Particular solutions in a notched hexagon

The vertices are A(0, 0), B(3, 1), C(5, 0), D(7, 1), E(6, 2) and F(0, 2), anticlockwise. Enclose the lowest eigenvalues of the continuum −∇² with hard walls.

Bounds are rounded outwards (lower ones down, upper ones up), and the relative error ε is rounded up.

In polar coordinates about a corner, with θ = 0 on the next side and continuous across the polygon, write [ν] = J_ν(2.06r) sin νθ. If ν is a multiple of 180°/angle, this vanishes on both adjacent sides. The sum u of the terms below solves −∇²u = 2.06²u exactly, and is fitted to be small on the walls. Every fit starts from an accurate finite-element estimate of the level.

corner | angle | terms | r, θ at (5, 1) | value there
A | 71.57° | −0.7[2.515] | 5.099, −7.1° | 0.052401
B | 225° | 0.22[4/5] − 0.15[8/5] + 0.45[12/5] − 0.3[16/5] − 0.38[4] − 0.01[24/5] | 2.000, 26.6° | −0.102031
C | 126.87° | 1.69[1.419] + 0.41[2.838] − 0.02[4.256] | 1.000, 63.4° | 0.875338
D | 71.57° | −0.97[2.515] | 2.000, 45.0° | −0.383115
E | 135° | 0.97[4/3] + 0.34[8/3] + 0.25[4] | 1.414, 45.0° | 0.500467
F | 90° | 0.61[2] | 5.099, 78.7° | 0.051884

side | u at its midpoint, corner by corner | proved bound on its size along the side
AB | −0.011 − 0.152 + 0.049 + 0.158 = 0.044 | 0.048
BC | −0.066 + 0.094 − 0.058 + 0.040 = 0.010 | 0.034
CD | −0.005 − 0.181 + 0.241 − 0.058 = −0.003 | 0.028
DE | −0.035 − 0.073 + 0.138 − 0.020 = 0.010 | 0.025
EF | 0.131 − 0.005 − 0.288 + 0.149 = −0.013 | 0.042
FA | −0.167 + 0.010 + 0.168 − 0.010 = 0.001 | 0.028

On the disc of radius 0.85 about (5, 1), the angular mean of u is 0.9949 J₀(2.06r), whose square integrates to 0.9949²π×0.85²(J₀² + J₁²), with J₀ = 0.3685 and J₁ = 0.5802 at the rim. So ‖u‖ ≥ 1.03. Then ε = (wall maximum)√area/‖u‖ ≤ 0.048√10/1.03 ≤ 0.15, and Moler–Payne puts a level between 2.06²/(1 ± ε), in [3.69, 5.00]. It is λ₁, since finite elements prove λ₂ ≥ 5.39. Longer sums, with the wavenumber refitted, give:

terms | relative error ε | lower | upper | time
24 | 0.050 | 4.10 | 4.54 | 0.4 s
32 | 0.0021 | 4.302 | 4.321 | 0.5 s
40 | 0.00056 | 4.3093 | 4.3142 | 0.6 s
48 | 0.00020 | 4.3109 | 4.3127 | 0.6 s

With one corner left out and all 40 terms placed at the others, ε is 0.087 without B (ν = 4/5), 0.047 without C (ν = 1.419), 0.041 without E (ν = 4/3), 0.0012 without D (ν = 2.515), 0.00084 without F (ν = 2) and 0.00044 without A (ν = 2.515).

Higher levels are enclosed in the same way, and numbered by finite-element bounds on their neighbours.

level | the one before ≤ | the next ≥ | ε, 48 terms | enclosure
2 | 4.32 | 7.24 | 0.00025 | 5.4537 to 5.4566
3 | 5.46 | 8.67 | 0.0014 | 7.350 to 7.371
4 | 7.37 | 10.5 | 0.0016 | 8.819 to 8.848